Sums of squares for a spin-½ chain with XIX, XZ, ZZ and X terms

Each site n ∈ ℤ has a spin ½, with Pauli matrices Xₙ, Yₙ, Zₙ, and

H = Σₙ [XₙXₙ₊₂ − 2 XₙZₙ₊₁ − 0.75 ZₙZₙ₊₁ + 0.5 Xₙ].

Bound the ground-state energy per site, e, by writing H as a constant plus squares.

Bounds are rounded outwards (lower ones down, upper ones up), but values after ≈ are rounded to the nearest. Gaps come from the printed numbers, unless stated otherwise.

Term by term, e ≥ −4.25. Anticommuting terms do better: (X₁X₃ − 0.75Z₁Z₂ − 2X₂Z₃)² = 5.5625, which leaves 0.5X₁, so e ≥ −√5.5625 − 0.5 ≥ −2.859.

A square A†A has a nonnegative mean, and a Pauli string's lies in [−1, 1]. Write ≃ for equality once summed over translates.
A = 4Z₂ + X₁Z₂ + 4X₁Z₂X₃ has A†A = 33 + 8X₁ + 8X₃ + 32X₁X₃ ≃ 33 + 16X₁ + 32X₁X₃.
B = 6 − 4X₁Z₂ − 3Z₁Z₂ − 4X₂Z₃ has B†B = 77 − 48X₁Z₂ − 36Z₁Z₂ − 48X₂Z₃ ≃ 77 − 96X₁Z₂ − 36Z₁Z₂.
The summand of H is then ≃ (1/32) A†A + (1/48) B†B − 253/96, so e ≥ −253/96 ≈ −2.6354.

A better choice:
C = 12 − 6X₁Z₂ − 3Z₁Z₂ − 8X₂Z₃ + 3X₁X₃ has C†C = 262 − 144X₁Z₂ − 72Z₁Z₂ − 192X₂Z₃ − 36Z₂X₃ + 72X₁X₃ ≃ 262 − 336X₁Z₂ − 36Z₁X₂ − 72Z₁Z₂ + 72X₁X₃.
D = 8 − 4iY₂ − 4Z₁Z₂ − 6X₂Z₃ + 5X₁X₃ has D†D = 157 + 32Z₁X₂ − 64Z₁Z₂ − 96X₂Z₃ − 48Z₂Z₃ + 80X₁X₃ ≃ 157 − 96X₁Z₂ + 32Z₁X₂ − 112Z₁Z₂ + 80X₁X₃.
E = 8 − iY₂ + 4X₃ − 6X₂Z₃ + 6X₁X₃ has E†E = 153 + 48X₁ + 64X₃ − 96X₂Z₃ − 12Z₂Z₃ + 96X₁X₃ ≃ 153 + 112X₁ − 96X₁Z₂ − 12Z₁Z₂ + 96X₁X₃.
The summand of H is then ≃ 0.00355 C†C + 0.00393 D†D + 0.00446 E†E − 2.22949 + 0.00048 X₁ − 0.00176 X₁Z₂ + 0.00204 Z₁X₂ − 0.00072 Z₁Z₂ + 0.00184 X₁X₃, so e ≥ −2.23633, after subtracting the sizes of the leftover strings.

A better choice:
F = 10 − 2iY₂ + X₃ − 3X₁Z₂ − 2Z₁Z₂ − 7X₂Z₃ + 4X₁X₃ has F†F = 183 + 8X₁ + 20X₃ + 12X₁X₂ − 60X₁Z₂ + 8Z₁X₂ − 40Z₁Z₂ − 140X₂Z₃ − 24Z₂X₃ − 28Z₂Z₃ + 80X₁X₃ − 6X₁Z₂X₃ − 4Z₁Z₂X₃ ≃ 183 + 28X₁ + 12X₁X₂ − 200X₁Z₂ − 16Z₁X₂ − 68Z₁Z₂ + 80X₁X₃ − 6X₁Z₂X₃ − 4Z₁Z₂X₃.
G = 10 + iY₂ + 2Z₂ + 3X₃ + 3iY₃ − Z₃ − 7X₂Z₃ − 3Z₃Z₄ + 7X₁X₃ has G†G = 231 + 42X₁ + 18X₂ + 40Z₂ + 54X₃ − 38Z₃ + 6Z₄ − 42X₂X₃ − 140X₂Z₃ + 6Y₂Y₃ + 12Z₂X₃ + 10Z₂Z₃ − 18X₃Z₄ − 60Z₃Z₄ + 140X₁X₃ − 42X₁Z₃ + 42X₂Z₄ + 28X₁Z₂X₃ − 12Z₂Z₃Z₄ ≃ 231 + 114X₁ + 8Z₁ − 42X₁X₂ − 158X₁Z₂ + 6Y₁Y₂ + 12Z₁X₂ − 50Z₁Z₂ + 140X₁X₃ + 28X₁Z₂X₃ − 12Z₁Z₂Z₃.
J = 3 − 2iY₂ − Z₃ − 2Z₁Z₂ − 2X₂Z₃ + 2X₁X₃ has J†J = 26 + 4X₂ − 6Z₃ + 8Z₁X₂ − 12Z₁Z₂ − 12X₂Z₃ − 8Z₂Z₃ + 12X₁X₃ + 4Z₁Z₂Z₃ ≃ 26 + 4X₁ − 6Z₁ − 12X₁Z₂ + 8Z₁X₂ − 20Z₁Z₂ + 12X₁X₃ + 4Z₁Z₂Z₃.
K = Y₁ − 2Y₂ + iZ₂ + iX₃ + 3iZ₁Z₂ has K†K = 16 + 6Z₁ + 4X₂ − 6X₁Z₂ − 4Y₁Y₂ + 12Z₁X₂ + 2Z₂X₃ + 6Z₁Z₂X₃ ≃ 16 + 4X₁ + 6Z₁ − 6X₁Z₂ − 4Y₁Y₂ + 14Z₁X₂ + 6Z₁Z₂X₃.
The summand of H is then ≃ 0.00789 F†F + 0.00215 G†G + 0.0053 J†J + 0.0032 K†K − 2.12952 − 0.00002 X₁ − 0.0046 Z₁ − 0.00438 X₁X₂ + 0.0005 X₁Z₂ − 0.0001 Y₁Y₂ + 0.01324 Z₁X₂ + 0.00002 Z₁Z₂ + 0.0042 X₁X₃ − 0.01286 X₁Z₂X₃ + 0.01236 Z₁Z₂X₃ + 0.0046 Z₁Z₂Z₃, so e ≥ −2.1864, after subtracting the sizes of the leftover strings.

Matrix-product states of bond dimension χ give e ≤ −1.783 (χ = 2), −1.803 (χ = 4), −1.819 (χ = 8) and −1.821 (χ = 16 to 32). From its unrounded means, the best has ⟨F†F⟩ = 23.6, ⟨G†G⟩ = 37.8, ⟨J†J⟩ = 6.0 and ⟨K†K⟩ = 5.3. With their weights these contribute 0.186 + 0.081 + 0.032 + 0.017 = 0.316 to its excess of about 0.365 over −2.1864, and the leftover strings the rest. The best product state found has −1.625, which puts the correlation energy at about 0.196. Gaps to −1.821 below are fractions of that.

A semidefinite program finds the best squares built from all strings, of limited length, in a window of sites, with leftover terms of H bounded by their size:

most factors | most sites spanned | window | strings | e ≥ | gap | time
1 | 1 | 4 | 13 | −3.065 | 635% | 0.01 s
1 | 1 | 12 | 37 | −3.065 | 635% | 0.03 s
2 | 2 | 4 | 40 | −2.043 | 113% | 0.03 s
2 | 2 | 10 | 112 | −1.956 | 69% | 0.4 s
2 | 3 | 6 | 100 | −1.938 | 60% | 0.2 s
3 | 3 | 4 | 112 | −2.035 | 109% | 0.2 s
3 | 3 | 6 | 208 | −1.900 | 40% | 2 s
2 | 3 | 10 | 184 | −1.914 | 47% | 3 s

So −1.900 ≤ e ≤ −1.821. The lower bound comes from the row (3, 3, 6), by a separate certificate that is not printed. The row (2, 3, 6) falls from −1.938 to −1.954 when the squares may not use Xₙ anywhere, −1.953 without Zₙ, −1.944 without XₙZₙ₊₁, −1.944 without ZₙXₙ₊₁, −1.944 without XₙYₙ₊₁ and −1.941 without the identity. Dropping XₙXₙ₊₁ or Yₙ alone widens its unrounded gap by under 2%. Other strings, which it uses no more than these, were not tested.

uncertified mean | best row's optimum | trial state
XₙXₙ₊₂ | −0.567 | −0.539
XₙZₙ₊₁ | 0.626 | 0.595
ZₙZₙ₊₁ | 0.077 | 0.086
Xₙ | −0.044 | −0.058
Zₙ | −0.018 | −0.028
XₙXₙ₊₁ | 0.079 | 0.086
YₙYₙ₊₁ | −0.292 | −0.249
ZₙXₙ₊₁ | −0.617 | −0.572
XₙZₙ₊₁Xₙ₊₂ | −0.016 | −0.026